Thermal magnetization of the spin-½ Heisenberg antiferromagnet in a field on the simple cubic lattice at T = 12

The infinite simple cubic lattice has a site at each integer (x,y,z). Bonds join sites that differ by (1,0,0), (0,1,0) or (0,0,1). Each site has Pauli matrices σ = (X, Y, Z), and H is the sum of σᵢ·σⱼ over bonds and −2 Zᵢ over sites. Bound ⟨Z₁⟩, where spin 1 is on the site at (0,0,0), in any equilibrium state at temperature T = 12 that has all of H's symmetries.

Bounds are rounded outwards (lower ones down, upper ones up), unless marked "about". Gaps come from the printed numbers.

In equilibrium no local operator a can lower the free energy, which gives the energy–entropy balance ⟨a†[H,a]⟩/T ≥ ⟨a†a⟩ ln(⟨a†a⟩/⟨aa†⟩). The right side is convex, and so at least its tangent (1 + t)⟨a†a⟩ − c⟨aa†⟩ whenever c ≥ eᵗ.

Number the nearby sites 2 = (1,0,0), 3 = (−1,0,0), 4 = (0,1,0), 5 = (0,−1,0), 6 = (0,0,1), 7 = (0,0,−1), 8 = (2,0,0), 9 = (1,1,0), 10 = (1,−1,0), 11 = (1,0,1), 12 = (1,0,−1). Then [H, X₁] = −2iZ₁Y₂ − 2iZ₁Y₃ + 2iY₁Z₂ + 2iY₁Z₃ − 2iZ₁Y₄ − 2iZ₁Y₅ + 2iY₁Z₄ + 2iY₁Z₅ − 2iZ₁Y₆ − 2iZ₁Y₇ + 2iY₁Z₆ + 2iY₁Z₇ − 4iY₁ and [H, Z₁] = −2iY₁X₂ − 2iY₁X₃ + 2iX₁Y₂ + 2iX₁Y₃ − 2iY₁X₄ − 2iY₁X₅ + 2iX₁Y₄ + 2iX₁Y₅ − 2iY₁X₆ − 2iY₁X₇ + 2iX₁Y₆ + 2iX₁Y₇, and so on. Symmetry, with complex conjugation, reduces the averages needed below to m₁ = ⟨Z₁⟩, m₂ = ⟨Z₁Z₂⟩, m₃ = ⟨X₁X₂⟩, m₄ = ⟨X₁X₂Z₃⟩, m₅ = ⟨X₁X₂Z₄⟩, m₆ = ⟨Z₁Z₂Z₃⟩, m₇ = ⟨Z₁Z₂Z₄⟩, m₈ = ⟨Z₂Z₃⟩, m₉ = ⟨Z₂Z₄⟩, m₁₀ = ⟨X₂X₃⟩, m₁₁ = ⟨X₂X₄⟩, m₁₂ = ⟨Z₁X₂X₃⟩ and m₁₃ = ⟨Z₁X₂X₄⟩. Each inequality is scaled to whole numbers.

For a lower bound:
a = X₁X₂ + iX₁Y₂ + iY₁X₂ − Y₁Y₂ has ⟨a†a⟩ = 4 − 8m₁ + 4m₂, ⟨aa†⟩ = 4 + 8m₁ + 4m₂ and ⟨a†[H,a]⟩ = −32 + 144m₁ − 112m₂ − 80m₃ + 16m₄ + 64m₅ + 16m₆ + 64m₇ − 16m₈ − 64m₉, and with t = 1/4, c = 9/7 gives −53 + 678m₁ − 193m₂ − 140m₃ + 28m₄ + 112m₅ + 28m₆ + 112m₇ − 28m₈ − 112m₉ ≥ 0.
a = X₂ + iY₂ − X₁Z₂ − iY₁Z₂ has ⟨a†a⟩ = 4 − 4m₁ − 4m₃, ⟨aa†⟩ = 4 + 4m₁ + 4m₃ and ⟨a†[H,a]⟩ = −8 + 56m₁ − 48m₂ − 80m₃ + 8m₁₀ + 32m₁₁, and with t = 1/2, c = 5/3 gives 26m₁ − 6m₂ + 9m₃ + m₁₀ + 4m₁₁ ≥ 0.
a = X₂ + iY₂ + Z₁X₂ + iZ₁Y₂ has ⟨a†a⟩ = 4 − 4m₂, ⟨aa†⟩ = 4 + 8m₁ + 4m₂ and ⟨a†[H,a]⟩ = −8 + 40m₁ − 32m₂ − 96m₃ − 8m₆ − 32m₇ + 8m₈ + 32m₉, and with t = 1/2, c = 5/3 gives 25m₁ + 15m₂ − 12m₃ − m₆ − 4m₇ + m₈ + 4m₉ ≥ 0.
a = X₂ − X₁Z₂ − iY₁ + iZ₁Y₂ has ⟨a†a⟩ = 4 − 4m₂, ⟨aa†⟩ = 4 + 4m₂ and ⟨a†[H,a]⟩ = 8 − 48m₂ − 64m₃ − 16m₄ − 64m₅ + 8m₈ + 32m₉, and with t = 1/2, c = 5/3 gives 2 + 13m₂ − 8m₃ − 2m₄ − 8m₅ + m₈ + 4m₉ ≥ 0.
The positive operator (1 − X₂X₄)(1 − Y₂Y₄) gives 1 − m₉ − 2m₁₁ ≥ 0.
Added with weights 1, 60, 25, 14, 45, these make 20 + 2863m₁ + 4m₂ − 12m₃ + 3m₆ + 12m₇ + 11m₈ − m₉ + 60m₁₀ + 150m₁₁ ≥ 0. As no m exceeds 1 in size, m₁ ≥ −39/409, about −0.095.

For an upper bound:
a = X₁Z₂ − iY₁Z₂ + Z₁X₂ − iZ₁Y₂ has ⟨a†a⟩ = 4 + 4m₁ + 4m₃, ⟨aa†⟩ = 4 − 4m₁ + 4m₃ and ⟨a†[H,a]⟩ = 16 − 24m₁ − 40m₂ − 104m₃ − 24m₄ − 96m₅ − 16m₁₀ − 64m₁₁ − 8m₁₂ − 32m₁₃, and with t = 1/2, c = 5/3 gives 3 − 22m₁ − 5m₂ − 12m₃ − 3m₄ − 12m₅ − 2m₁₀ − 8m₁₁ − m₁₂ − 4m₁₃ ≥ 0.
a = X₁Z₂ + iY₁Z₂ + Z₁X₂ + iZ₁Y₂ has ⟨a†a⟩ = 4 − 4m₁ + 4m₃, ⟨aa†⟩ = 4 + 4m₁ + 4m₃ and ⟨a†[H,a]⟩ = −16 + 56m₁ − 40m₂ − 136m₃ + 24m₄ + 96m₅ − 16m₁₀ − 64m₁₁ + 8m₁₂ + 32m₁₃, and with t = −1/2, c = 5/8 gives −5 + 55m₁ − 20m₂ − 65m₃ + 12m₄ + 48m₅ − 8m₁₀ − 32m₁₁ + 4m₁₂ + 16m₁₃ ≥ 0.
a = X₁X₂ − iX₁Y₂ − iY₁X₂ − Y₁Y₂ has ⟨a†a⟩ = 4 + 8m₁ + 4m₂, ⟨aa†⟩ = 4 − 8m₁ + 4m₂ and ⟨a†[H,a]⟩ = 32 − 16m₁ − 48m₂ − 80m₃ − 16m₄ − 64m₅ − 16m₆ − 64m₇ − 16m₈ − 64m₉, and with t = 1, c = 11/4 gives 17 − 118m₁ − 3m₂ − 20m₃ − 4m₄ − 16m₅ − 4m₆ − 16m₇ − 4m₈ − 16m₉ ≥ 0.
a = X₂ − iY₂ + X₁Z₂ − iY₁Z₂ has ⟨a†a⟩ = 4 + 4m₁ − 4m₃, ⟨aa†⟩ = 4 − 4m₁ + 4m₃ and ⟨a†[H,a]⟩ = 24 − 24m₁ − 48m₂ − 112m₃ + 8m₁₀ + 32m₁₁, and with t = 1, c = 11/4 gives 15 − 63m₁ − 12m₂ + 29m₃ + 2m₁₀ + 8m₁₁ ≥ 0.
a = X₂ − iY₂ − Z₁X₂ + iZ₁Y₂ has ⟨a†a⟩ = 4 − 4m₂, ⟨aa†⟩ = 4 − 8m₁ + 4m₂ and ⟨a†[H,a]⟩ = 24 − 40m₁ − 64m₂ − 96m₃ + 8m₆ + 32m₇ + 8m₈ + 32m₉, and with t = 1, c = 11/4 gives 15 − 76m₁ + 41m₂ − 24m₃ + 2m₆ + 8m₇ + 2m₈ + 8m₉ ≥ 0.
Added with weights 7, 3, 4, 19, 8, these make 479 − 2266m₁ − 7m₂ − m₄ − 4m₅ + 5m₁₂ + 20m₁₃ ≥ 0. As no m exceeds 1 in size, m₁ ≤ 258/1133, about 0.228.

Imposing this for every a on k connected sites, at 12 equally spaced t up to ±0.6875, with stationarity and positive density matrices on k + 1 sites, is a semidefinite program. Gaps are relative to the last interval's midpoint, 0.101.
k | shapes of k sites | unknown averages | m₁ ≥ | m₁ ≤ | gap | time
1 | 1 | 3 | −0.243 | 0.359 | 596% | 0.08 s
2 | 1 | 13 | 0.0006 | 0.197 | 194% | 0.2 s
3 | 2 | 97 | 0.039 | 0.163 | 123% | 6 s

At k = 3, the range is [−1.000, 1.000] without the balance inequalities, [−0.041, 0.312] with only the negative t, [0.038, 0.163] with only the positive t, and [0.038, 0.166] with four t up to ±0.5625. Leaving out stationarity changes neither end by as much as 0.001. At other temperatures, with the t spaced to suit, it is [0.032, 0.042] at T = 48, [0.049, 0.082] at T = 24, [−0.056, 0.307] at T = 6 and [−0.148, 0.415] at T = 3.